Bound states of a tree with eight attractive vertices and two leads

The wires are JL, LM of length 1; AB, GI of length 2; BC, CD, CE, EF, EG, EH, HJ, JK of length 3. Half-infinite leads start at A and E. A continuous ψ has the energy ∫ψ′² + Σαψ(vertex)², with α = −2 at B, K, L and M; α = −1 at A, C, D and J; α = 0 at E and I; α = 1 at F, G and H. Count the levels λ = −κ² below the continuum, and bound them.

Bounds on λ and κ are rounded outwards (lower ones down, upper ones up), and for the supersolution κ coth κℓ is rounded down and κ/sinh κℓ up. Percentages and factors come from the printed bounds, and are rounded up.

For given vertex values, named after the vertices, the least energy is approached with ψ linear on the wires and nearly constant on the leads:

−A²/2 − 7B²/6 − 2D²/3 + 4E²/3 + 4F²/3 + 11G²/6 + 5H²/3 + I²/2 + 2J²/3 − 5K²/3 − M² − AB − 2BC/3 − 2CD/3 − 2CE/3 − 2EF/3 − 2EG/3 − 2EH/3 − GI − 2HJ/3 − 2JK/3 − 2JL − 2LM
= −(1/2)(A + B)² − (2/3)(B + C/2)² − (2/3)(D + C/2)² + (1/3)(C − E)² + (4/3)(F − E/4)² + (1/2)(I − G)² + (4/3)(G − E/4)² + (5/6)(E − 2H/5)² + (23/15)(H − 5J/23)² − (5/3)(K + J/5)² + (76/115)(J − 115L/76)² − (115/76)(L + 76M/115)² − (39/115)M².

With six negative squares, there are exactly six negative levels.

Cutting every wire at its midpoint lowers all levels, and forcing ψ = 0 at a vertex's neighbours raises the lowest. Either way, each attractive vertex is left at the centre of a star, whose κ solves one equation.

vertex | cut star | pinned star
A | κ[1 + tanh(κ)] = 1, κ ≤ 0.64 | κ[1 + coth(2κ)] = 1, κ ≥ 0.398
B | κ[tanh(κ) + tanh(3κ/2)] = 2, κ ≤ 1.142 | κ[coth(2κ) + coth(3κ)] = 2, κ ≥ 0.977
C | κ[3 tanh(3κ/2)] = 1, κ ≤ 0.515 | unbound: Σ1/ℓ = 1 ≥ 1
D | κ[tanh(3κ/2)] = 1, κ ≤ 1.082 | κ[coth(3κ)] = 1, κ ≥ 0.994
J | κ[tanh(κ/2) + 2 tanh(3κ/2)] = 1, κ ≤ 0.589 | unbound: Σ1/ℓ = 5/3 ≥ 1
K | κ[tanh(3κ/2)] = 2, κ ≤ 2.01 | κ[coth(3κ)] = 2, κ ≥ 1.99
L | κ[2 tanh(κ/2)] = 2, κ ≤ 1.544 | unbound: Σ1/ℓ = 2 ≥ 2
M | κ[tanh(κ/2)] = 2, κ ≤ 2.4 | κ[coth(κ)] = 2, κ ≥ 1.91

So −5.76 ≤ λ₁ ≤ −3.96.

For given vertex values, the least energy plus κ²∫ψ² is a quadratic form. Its matrix Q has the diagonal α + κ×(leads) + Σκ coth κℓ and the off-diagonals −κ/sinh κℓ. At κ = 2.07, (κ coth κℓ, κ/sinh κℓ) is (2.136, 0.531) for ℓ = 1; (2.071, 0.066) for ℓ = 2; (2.070, 0.009) for ℓ = 3. Rounded down and applied to (1, 1, 1, 1, 1, 1, 1, 1, 1, 1, 1, 5, 20), Q gives

A: 3.141×1 − 0.066×1 = 3.075
B: 2.141×1 − 0.066×1 − 0.009×1 = 2.066
C: 5.210×1 − 0.009×(1 + 1 + 1) = 5.183
D: 1.070×1 − 0.009×1 = 1.061
E: 10.350×1 − 0.009×(1 + 1 + 1 + 1) = 10.314
F: 3.070×1 − 0.009×1 = 3.061
G: 5.141×1 − 0.009×1 − 0.066×1 = 5.066
H: 5.140×1 − 0.009×(1 + 1) = 5.122
I: 2.071×1 − 0.066×1 = 2.005
J: 5.276×1 − 0.009×(1 + 1) − 0.531×5 = 2.603
K: 0.070×1 − 0.009×1 = 0.061
L: 2.272×5 − 0.531×(1 + 20) = 0.209
M: 0.136×20 − 0.531×5 = 0.065

Such a positive vector with no negative row (a supersolution) makes Q positive semidefinite, so λ₁ ≥ −4.2849. In general Q has one negative pivot for each level below −κ². Take the pivots from A to M.

At κ = 2.062 they are 3.13, 2.12, 5.19, 1.06, 10.3, 3.06, 5.13, 5.12, 2.06, 5.25, 0.062, 2.21, 0.00092, and at 2.061 the negative one is M's −0.00023, so −4.2519 ≤ λ₁ ≤ −4.2477.
At κ = 2 they are 3.00, 2.00, 5.00, 1.00, 10.0, 3.00, 5.00, 5.00, 2.00, 5.07, 5.2×10⁻⁶, 1.87, −0.088, and at 1.999 the negative ones are K's −0.00099 and M's −0.072, so −4.0000 ≤ λ₂ ≤ −3.9960.
At κ = 1.018 they are 1.07, 0.0076, 0.847, 0.012, 5.09, 2.02, 3.07, 3.04, 1.03, 2.37, −0.981, 0.346, −2.75, and at 1.017 the negative ones are D's −0.0044, K's −0.98 and M's −2.8, so −1.0364 ≤ λ₃ ≤ −1.0342.
At κ = 1 they are 1.04, −0.031, 2.34, 0.00070, 4.99, 2.00, 3.04, 3.01, 1.01, 2.32, −0.999, 0.315, −2.98, and at 0.999 the negative ones are B's −0.033, D's −0.00033, K's −1.0 and M's −3.0, so −1.0000 ≤ λ₄ ≤ −0.9980.
At κ = 0.323 they are −0.109, 0.993, 0.212, −0.954, 1.82, 1.39, 1.95, 1.82, 0.456, 0.853, −1.66, −0.998, 0.0021, and at 0.322 the negative ones are A's −0.11, D's −0.96, K's −1.7, L's −1.0 and M's −9.8×10⁻⁵, so −0.10433 ≤ λ₅ ≤ −0.10368.
At κ = 0.279 they are −0.170, 0.284, −0.088, 0.417, 0.477, 1.22, 1.75, 1.58, 0.419, 0.785, −1.70, −1.11, −0.095, and at 0.278 the negative ones are A's −0.17, C's −0.10, F's −0.039, K's −1.7, L's −1.1 and M's −0.064, so −0.07785 ≤ λ₆ ≤ −0.07728.

Against those upper bounds, κ² of the deepest cut stars overstates the binding energies by at most 36%, 1.2%, a factor of 2.4, 31%, a factor of 12 and a factor of 5.4, and the supersolution, with κ set just above the numerical ground state's, overstates the first by at most 0.88%.

With R the inverse of the zero-energy form's matrix, changing one α by −1/Rᵥᵥ makes that form singular, and a level passes through zero.

vertex | α | Rᵥᵥ | the count becomes
A | −1 | −379/156 | 5 for α ≥ −223/379 ≈ −0.588
B | −2 | −67/156 | 5 for α ≥ 22/67 ≈ 0.328
C | −1 | 167/39 | 7 for α < −206/167 ≈ −1.23
D | −1 | −67/156 | 5 for α ≥ 89/67 ≈ 1.33
E | 0 | 50/39 | 7 for α < −39/50 ≈ −0.780
F | 1 | 259/312 | 7 for α < −53/259 ≈ −0.205
G | 1 | 259/312 | 7 for α < −53/259 ≈ −0.205
H | 1 | 20/39 | 7 for α < −19/20 ≈ −0.950
I | 0 | 883/312 | 7 for α < −312/883 ≈ −0.353
J | −1 | −115/39 | 5 for α ≥ −76/115 ≈ −0.661
K | −2 | −28/39 | 5 for α ≥ −17/28 ≈ −0.607
L | −2 | −76/39 | 5 for α ≥ −113/76 ≈ −1.49
M | −2 | −115/39 | 5 for α ≥ −191/115 ≈ −1.66